Delsarte–Yudin bounds for 116 particles on the sphere S⁵ with the Yukawa repulsion exp(−2.5r)/r

N = 116 classical particles lie on the unit sphere in ℝ⁶, and r is the chord between two. The energy E sums exp(−2.5r)/r over all 6670 pairs, and E₀ is its minimum.

Bounds are rounded outwards (lower ones down, upper ones up). Gaps come from the printed bounds, and shares of the gap are rounded so that they add up.

Write exp(−2.5r)/r as f(t), with t = x·y = 1 − r²/2. The zonal polynomials of S⁵ are P₁ = t, P₂ = (6t² − 1)/5, P₃ = (8t³ − 3t)/5, P₄ = (80t⁴ − 48t² + 3)/35, P₅ = (24t⁵ − 20t³ + 3t)/7, P₆ = (112t⁶ − 120t⁴ + 30t² − 1)/21, … By the addition theorem, each structure factor S_k = 1 + (1/58) Σ_pairs P_k(t) is a sum of squares. For h = Σ c_k P_k,
E = 6728 c₀ − 58 h(1) + Σ_pairs (f − h) + 58 Σ_(k≥1) c_k S_k,
so E₀ ≥ 6728 c₀ − 58 h(1) if h ≤ f and c₁, c₂, … ≥ 0.

Where should h touch f? The uniform moments are ⟨t^j⟩ = 0, 1/6, 0, 1/16, 0, 1/32, 0, 7/384, … If S₁ to S_m vanished, a particle's 115 partners would have Σ t^j = 116⟨t^j⟩ − 1 = −1, 55/3, −1, 25/4, −1, 21/8, −1, 107/96, … up to j = m. Rule m, the Gauss or Radau quadrature for these sums, puts w partners at each root t of a polynomial. As f's derivatives are nonnegative, its Hermite interpolant there is an h ≤ f. Each has c_k ≥ 0, and proves E₀ ≥ 58 Σ w f. The last column is the rule's own 1 + Σ w P_(m+1)(t), which no real configuration can make negative. All entries are calculated from the unrounded t and w.
m | polynomial | t (w) | f(t) | lower bound | S_(m+1)
1 | 115t + 1 | −0.009 (115) | 0.02021 | 134 | −22
2 | (t + 1)(171t − 26) | −1 (16.05), 0.152 (98.95) | 0.003369, 0.02961 | 173.0 | −24
3 | 327t² + 15t − 52 | −0.422 (55.45), 0.376 (59.55) | 0.008745, 0.05491 | 217.7 | −7.5
4 | (t + 1)(208t² − 37t − 26) | −1 (3.93), −0.276 (65.07), 0.454 (46) | 0.003369, 0.01155, 0.07008 | 231.3 | −7.4
5 | 712t³ + 120t² − 237t − 15 | −0.638 (22.26), −0.062 (60.81), 0.532 (31.93) | 0.005983, 0.01795, 0.09198 | 241.35 | −2.1
6 | (t + 1)(1480t³ − 24t² − 444t + 3) | −1 (1.07), −0.543 (29.3), 0.007 (56.4), 0.553 (28.23) | 0.003369, 0.007046, 0.02093, 0.09931 | 243.25 | −0.29
7 | 780t⁴ + 700t³ − 258t² − 210t + 3 | −0.940 (1.72), −0.526 (29.76), 0.014 (55.57), 0.554 (27.94) | 0.003689, 0.007266, 0.02128, 0.09987 | 243.36 | 5.0
At m = 8, the rule has a root outside (−1, 1). Rule 7 has S₉ = 1.4, S₁₀ = −1.5, S₁₁ = 0.69, S₁₂ = 1.7, S₁₃ = 1.1.

For an explicit h of degree 5, round the nodes to −0.6, −0.6, −0.1, −0.1, 0.5, 0.5 (doubled where h is tangent). Calculated unrounded and shown to 6 decimals, f's divided differences are
order 0: 0.006386, 0.006386, 0.016534, 0.016534, 0.082085, 0.082085
order 1: 0.01092, 0.020297, 0.035384, 0.109251, 0.287297
order 2: 0.018755, 0.030173, 0.123113, 0.296743
order 3: 0.022837, 0.08449, 0.289385
order 4: 0.056048, 0.186268
order 5: 0.118381
h = 0.006386 + 0.01092(t + 0.6) + 0.018755(t + 0.6)² + 0.022837(t + 0.6)²(t + 0.1) + 0.056048(t + 0.6)²(t + 0.1)² + 0.118381(t + 0.6)²(t + 0.1)²(t − 0.5)
= 0.0205 + 0.04455t + 0.05647t² + 0.090651t³ + 0.162591t⁴ + 0.118381t⁵
= 0.040074 + 0.10074 P₁ + 0.128354 P₂ + 0.118313 P₃ + 0.071134 P₄ + 0.034528 P₅.
Here f − h = (t + 0.6)²(t + 0.1)²(t − 0.5)² f⁽⁶⁾(ξ)/720 ≥ 0, h(1) = 0.493143 and E₀ ≥ 241.0.

Rule 7 violates S₁₀ ≥ 0. Linear programs go further, with h ≤ f proved in interval arithmetic.
degree | k > 7 held at S_k ≈ 0 | nearest shells t (w) with w ≥ 0.01, uncertified | lower bound | next S_k ≤ −0.002 (k ≤ 24) | seconds
10 | 10 | −0.374 (11.91), 0.023 (53.44), 0.555 (27.76) | 243.39 | S₁₁ = −0.61 | 0.07
11 | 10, 11 | −0.101 (23.66), 0.065 (35.61), 0.556 (27.45) | 243.44 | – | 0.07

The best of 1000 numerical descents has, numerically, 21 kinds of site, with t from −1 to 0.649. Its verified energy gives 243.44 ≤ E₀ ≤ 244.47. Random positions average 307.18, so the correlation energy (the amount that the upper bound saves) is 62.71. Relative to the correlation energy, the gap is 176% at degree 1, 114% at 2, 43% at 3, 21% at 4, 5.0% at 5, 1.9% at 6, 1.8% at 7, 1.7% at 10 and 1.6% at 11.

Of the remaining gap of 1.03, Σ (f − h) supplies 40.2% (all shares are uncertified, and from unrounded values). Here the trial's pairs are assigned to the relaxed optimum's nearest shell in t:
r | partners, relaxed | partners, trial | share of gap
0.942 | 27.4 | 28.09 | 30.0%
1.368 | 35.6 | 35.07 | 3.5%
1.484 | 23.7 | 23.62 | 0.9%
1.764 | 27.3 | 27.31 | 5.5%
1.999 | 1.02 | 0.91 | 0.3%
The S_k supply 59.8%. Forbidding P_k at degree 11 adds the last column to the relative gap. A 0 means zero within the solvers' tolerance.
k | c_k | relaxed S_k | trial S_k | share of gap | loss
1 | 0.108 | 0 | 1.3×10⁻⁶ | under 0.1% | 303%
2 | 0.147 | 0 | 0.00046 | 0.4% | 154%
3 | 0.145 | 0 | 0.00086 | 0.7% | 92%
4 | 0.111 | 0 | 0.0025 | 1.6% | 37%
5 | 0.0665 | 0 | 0.026 | 9.8% | 16%
6 | 0.0279 | 0 | 0.13 | 20.8% | 2.4%
7 | 0.00494 | 0 | 0.55 | 15.3% | 0.011%
8 | 0 | 5.4 | 4.2 | 0% | 0
9 | 0 | 0.089 | 0.22 | 0% | 0
10 | 0.00268 | 0 | 0.38 | 5.8% | 0.13%
11 | 0.00264 | 0 | 0.36 | 5.4% | 0.068%

No slack term can exceed the gap, so a ground state has every r ≥ 0.29 (by interval bounds on the last f − h; the trial's least is 0.838) and S₁ ≤ 1.03/(58c₁) ≤ 0.17, or |Σx| ≤ 4.5.